Lower bounds from smaller clusters, for a biexciton on an ionized donor with hole mass 2 and electron mass 1

Five point charges move in continuous three-dimensional space, with H = Σ pᵢ²/2mᵢ + Σᵢ<ⱼ qᵢqⱼ/rᵢⱼ and ħ = 1. Particles 1 to 5 have charges +1, +1, +1, −1, −1 and masses ∞, 2, 2, 1, 1. E is the bottom of the spectrum, with identical particles symmetric in space. Labels such as 14 name groups of particles. Bound E by splitting H.

Bounds are rounded outwards (lower ones down, upper ones up). Gaps, and percentages of them, come from the printed numbers.

If H is split into pieces, E is at least the sum of their ground energies. An attraction −g/r with kinetic energy νk²/2, where the momentum k is conjugate to the separation, has the ground energy −g²/(2ν). An isolated pair has ν = 1/mᵢ + 1/mⱼ:
attracting pairs | g | ν | energy alone
14, 15 | 1 | 1 | −0.5
24, 25, 34, 35 | 1 | 1.5 | −1/3

Drop the repulsions (12, 13, 23, 45) and divide each particle's kinetic energy equally among its attractions. Rounded down, the pairs get ν₁₄ = ν₁₅ = 1/3; ν₂₄ = ν₂₅ = ν₃₄ = ν₃₅ = 7/12, so E ≥ −½[2 × 1/(1/3) + 4 × 1/(7/12)] ≥ −6.4286. Better, particle 2 gives 0.5 to 24 and 0.5 to 25; 3 gives 0.5 to 34 and 0.5 to 35; 4 gives 0.5 to 14, 0.25 to 24 and 0.25 to 34; 5 gives 0.5 to 15, 0.25 to 25 and 0.25 to 35. Then ν₁₄ = ν₁₅ = ν₂₄ = ν₂₅ = ν₃₄ = ν₃₅ = 0.5, and E ≥ −½[6 × 1/0.5] = −6.0000.

Any combination Σcₙpₙ with cⱼ − cᵢ = 1 (and c₁ = 0) is conjugate to the separation of i and j. A semidefinite program picks
k₁₄ = 0.225p₂ + 0.225p₃ + p₄ + 0.096p₅, ν₁₄ = 0.622
k₁₅ = 0.225p₂ + 0.225p₃ + 0.096p₄ + p₅, ν₁₅ = 0.622
k₂₄ = −0.523p₂ + 0.038p₃ + 0.477p₄ − 0.079p₅, ν₂₄ = 0.793
k₂₅ = −0.523p₂ + 0.038p₃ − 0.079p₄ + 0.477p₅, ν₂₅ = 0.793
k₃₄ = 0.038p₂ − 0.523p₃ + 0.477p₄ − 0.079p₅, ν₃₄ = 0.793
k₃₅ = 0.038p₂ − 0.523p₃ − 0.079p₄ + 0.477p₅, ν₃₅ = 0.793
To three decimals, Σνk² is 0.499p₂² + 0.499p₃² + 0.998p₄² + 0.998p₅² + 0.001p₂·p₄ + 0.001p₂·p₅ + 0.001p₃·p₄ + 0.001p₃·p₅, and twice the kinetic energy is 0.5p₂² + 0.5p₃² + p₄² + p₅². Unrounded, the latter minus the former is positive semidefinite. So E ≥ −½[2 × 1/0.622 + 4 × 1/0.793] ≥ −4.1298.

A triple can also keep part of a repulsion. Each takes a positive part of the kinetic form, which fixes its three ν (rounded here, with their shares of the isolated values; the rest of each is spent in triples that lack that pair). Its energy is at least inf (hφ)/φ for its Hamiltonian h and any φ > 0 (Barta). Here log φ is a polynomial of 255 terms in compactified distances, and Bernstein expansions verify the infimum. With optimized shares:
145: potential −0.29/r₁₄ − 0.29/r₁₅ + 0.32/r₄₅, with ν₁₄ = 0.2079 (21%), ν₁₅ = 0.2079 (21%), ν₄₅ = 0.1090 (5.5%). Its pair 14 alone would have −0.2023, and the triple is above −0.20540.
245 (and likewise 345): potential −0.28/r₂₄ − 0.28/r₂₅ + 0.34/r₄₅, with ν₂₄ = 0.3477 (23%), ν₂₅ = 0.3477 (23%), ν₄₅ = 0.0020 (0.10%). Its pair 24 alone would have −0.1127, and the triple is above −0.11342.
124 (and likewise 125, 134, 135): potential −0.355/r₁₄ − 0.45/r₂₄ + 0.5/r₁₂, with ν₁₄ = 0.3280 (33%), ν₂₄ = 0.5270 (35%), ν₁₂ = 0.0235 (4.7%). Its pair 14 alone would have −0.1921, and the triple is above −0.19455.
234 (and likewise 235): potential −0.27/r₂₄ − 0.27/r₃₄ + 0.5/r₂₃, with ν₂₄ = 0.3086 (21%), ν₃₄ = 0.3086 (21%), ν₂₃ < 0.0001. Its pair 24 alone would have −0.1181, and the triple is above −0.11828.
So E ≥ −0.20540 − 2 × 0.11342 − 4 × 0.19455 − 2 × 0.11828 ≥ −1.4470.

From above, 300 correlated Gaussians give E ≤ −0.9205, in ball arithmetic. Relative to that energy:
pieces | E ≥ | gap | seconds
pairs, equal shares | −6.4286 | 598% | –
pairs, tuned shares | −6.0000 | 552% | –
pairs, mixed momenta | −4.1298 | 349% | 0.02
triples | −1.4470 | 57% | 71
Thus −1.4470 ≤ E ≤ −0.9205, from the row for triples. Triples close 84% of the gap that pairs leave.

The rest is uncertified. The triples' own trial energies add up to −1.4327, so up to about 2.7% of their gap comes from bounding them, and the rest from the splitting. With the repulsions dropped, the best triples would give about −3.97. In the Gaussian state the repulsion is 0.708 (12, 13), 0.242 (23) and 0.414 (45), or 43% of the pairs' gap of 3.2093. Each triple's mean in that state exceeds its bound. The last column is the loss, relative to |E|, of the best splitting without that triple and its copies.
triple | mean | excess, over all copies | loss without it
145 | −0.16678 | 0.03862 | 11%
245 (×2) | −0.04109 | 0.14466 | 12%
124 (×4) | −0.14947 | 0.18032 | 105%
234 (×2) | −0.03687 | 0.16282 | 19%

The relaxations' optimal ⟨1/r⟩, beside the Gaussian state's:
pairs | coupling | pairs' optimum | triples' optimum | Gaussians
12, 13 | +1 | dropped | 0.14 | 0.354
14, 15 | −1 | 1.61 | 0.73 | 0.749
23 | +1 | dropped | under 0.004 | 0.242
24, 25, 34, 35 | −1 | 1.26 | 0.44 | 0.426
45 | +1 | dropped | 0.057 | 0.414